Hydrogen in a spherical cavity with a harmonic potential: hypervirial bounds

In atomic units, H = −½∇² − 1/r + 0.00125r² acts in the 3D continuum region r < 8, with ψ = 0 at r = 8. Use moments of the density to locate E, the lowest level with ℓ = 3, and its force on the wall at r = R = 8, meaning −∂E/∂R at fixed potential. Levels are counted within that sector.

Bounds, including intermediate ones, are rounded outwards (lower ones down, upper ones up). Gaps come from the printed numbers.

With r = 8x and e = 128E, u = r × (radial function) obeys −u″ + Qu = eu, where Q = 12/x² − 16/x + (256/25)x². Let ∫u² dx = 1 and w = u′(1)². For g(0) = 0, the commutator with g∂ + ∂g gives ⟨Dg⟩ = g(1)w, where Dg = ½g‴ + 2(e − Q)g′ − Q′g. So
  g = x: w = 2e + 16⟨1/x⟩ − (1024/25)⟨x²⟩
  g = x²: w = 4e⟨x⟩ − 24⟨1/x⟩ + 48 − (1536/25)⟨x³⟩
  g = x³: w = 6e⟨x²⟩ − 45 + 80⟨x⟩ − (2048/25)⟨x⁴⟩
  g = x⁴: w = 8e⟨x³⟩ − 60⟨x⟩ + 112⟨x²⟩ − (512/5)⟨x⁵⟩
  g = x⁵: w = 10e⟨x⁴⟩ − 66⟨x²⟩ + 144⟨x³⟩ − (3072/25)⟨x⁶⟩
  g = x⁶: w = 12e⟨x⁵⟩ − 60⟨x³⟩ + 176⟨x⁴⟩ − (3584/25)⟨x⁷⟩
  g = x⁷: w = 14e⟨x⁶⟩ − 39⟨x⁴⟩ + 208⟨x⁵⟩ − (4096/25)⟨x⁸⟩
  g = x⁸: w = 16e⟨x⁷⟩ + 240⟨x⁶⟩ − (4608/25)⟨x⁹⟩
If Dg > 0 inside and g(1) ≤ 0, the two sides have opposite signs, so no level has that e. Dg is linear in e, so checking two energies excludes all between. The windows below are placed knowing the levels, from local-energy bounds.

The term 0.00125r² is at least 0. Removing the wall at r = 8 lowers every level, to the Coulomb level n = 3 + 1 = 4, so E ≥ −1²/(2·4²) = −0.03125. The search therefore starts at e = −4.

g = 6x − 13x² + 7x³ has g(1) = 0 and
  x·Dg = e(12x − 52x² + 42x³) + 408 − 939x + 560x² − (6144/25)x³ + (19968/25)x⁴ − (14336/25)x⁵.
At e = −4 that is 408 − 987x + 768x² − (10344/25)x³ + (19968/25)x⁴ − (14336/25)x⁵, whose coefficients of x^j(1 − x)^(5 − j) are 408, 1053, 900, 1206/25, 1836/5, 13/25.
At e = 12 that is 408 − 795x − 64x² + (6456/25)x³ + (19968/25)x⁴ − (14336/25)x⁵, which stays above 1.2 on 0 < x < 1, coming closest near x = 0.76.
This excludes −4 ≤ e ≤ 12.

g = 2x + x² − 11x³ + 8x⁴ has g(1) = 0 and
  x·Dg = e(4x + 4x² − 66x³ + 64x⁴) + 8 + 543x − 1360x² + (20352/25)x³ − (1536/25)x⁴ + (22528/25)x⁵ − (4096/5)x⁶.
At e = 12 that is 8 + 591x − 1312x² + (552/25)x³ + (17664/25)x⁴ + (22528/25)x⁵ − (4096/5)x⁶, which stays above 7.9 on 0 < x < 1, coming closest near x = 0.
At e = 16 that is 8 + 607x − 1296x² − (6048/25)x³ + (24064/25)x⁴ + (22528/25)x⁵ − (4096/5)x⁶, which stays above 1 on 0 < x < 1, coming closest near x = 0.69.
This excludes 12 ≤ e ≤ 16.

g = 4x − 33x² + 120x³ − 203x⁴ + 156x⁵ − 44x⁶ has g(1) = 0 and
  x·Dg = e(8x − 132x² + 720x³ − 1624x⁴ + 1560x⁵ − 528x⁶) + 856 − 6984x + 21780x² − (829896/25)x³ + (678288/25)x⁴ − (87872/5)x⁵ + (103936/5)x⁶ − (479232/25)x⁷ + (157696/25)x⁸.
At e = 16 that is 856 − 6856x + 19668x² − (541896/25)x³ + (28688/25)x⁴ + (36928/5)x⁵ + (61696/5)x⁶ − (479232/25)x⁷ + (157696/25)x⁸, which stays above 1.4 on 0 < x < 1, coming closest near x = 0.40.
At e = 22 that is 856 − 6808x + 18876x² − (433896/25)x³ − (214912/25)x⁴ + (83728/5)x⁵ + (45856/5)x⁶ − (479232/25)x⁷ + (157696/25)x⁸, which stays above 0.59 on 0 < x < 1, coming closest near x = 0.68.
This excludes 16 ≤ e ≤ 22.

g = 2x − 31x² + 205x³ − 716x⁴ + 1387x⁵ − 1488x⁶ + 826x⁷ − 185x⁸ has g(1) = 0 and
  x·Dg = e(4x − 124x² + 1230x³ − 5728x⁴ + 13870x⁵ − 17856x⁶ + 11564x⁷ − 2960x⁸) + 776 − 10713x + 59360x² − (4295398/25)x³ + (7272816/25)x⁴ − (1554478/5)x⁵ + (1225632/5)x⁶ − (5370864/25)x⁷ + (5332992/25)x⁸ − (3383296/25)x⁹ + (170496/5)x¹⁰.
At e = 42 that is 776 − 10545x + 54152x² − (3003898/25)x³ + (1258416/25)x⁴ + (1358222/5)x⁵ − (2524128/5)x⁶ + (6771336/25)x⁷ + (2224992/25)x⁸ − (3383296/25)x⁹ + (170496/5)x¹⁰, which stays above 1.3 on 0 < x < 1, coming closest near x = 0.77.
At e = 53 that is 776 − 10501x + 52788x² − (2665648/25)x³ − (316784/25)x⁴ + (2121072/5)x⁵ − (3506208/5)x⁶ + (9951436/25)x⁷ + (1410992/25)x⁸ − (3383296/25)x⁹ + (170496/5)x¹⁰, which stays above 0.66 on 0 < x < 1, coming closest near x = 0.46.
This excludes 42 ≤ e ≤ 53.

Local-energy bounds show that the lowest level is the only one between e = 22 and 42, with the next Δ ≈ 53.6 higher. For each degree of g, linear programs extend chains of excluded windows inwards from those two values until the steps become small, each aimed part of the way to the known level and checked exactly. On what is left, any g with g(1) = 1 puts w between the extremes of Dg.
degree | new windows | e ≥ | e ≤ | gap/Δ | w ≥ | w ≤ | seconds
4 | 0 | 22 | 42 | 0.37 | 49 | 95 | 0.06
6 | 2 | 23 | 42 | 0.35 | 52 | 95 | 0.1
8 | 10 | 27.1 | 30.5 | 0.063 | 61.5 | 69.0 | 0.3
10 | 12 | 28.47 | 28.87 | 0.0075 | 64.52 | 65.38 | 0.4
12 | 12 | 28.623 | 28.658 | 6.5e-4 | 64.844 | 64.918 | 0.6
14 | 12 | 28.6408 | 28.6432 | 4.5e-5 | 64.8821 | 64.8873 | 0.7
The best of these give 0.223756 ≤ E ≤ 0.223775, and the force w/(2R³) = w/1024 lies between 0.0633614 and 0.0633666.

The eigenfunction has e ≈ 28.64, ⟨1/x⟩ ≈ 1.611, ⟨x⟩ ≈ 0.6525 and ⟨x²⟩ ≈ 0.4438 (uncertified), so the first relation reads w ≈ 57.28 + 25.78 − 18.18 ≈ 64.9.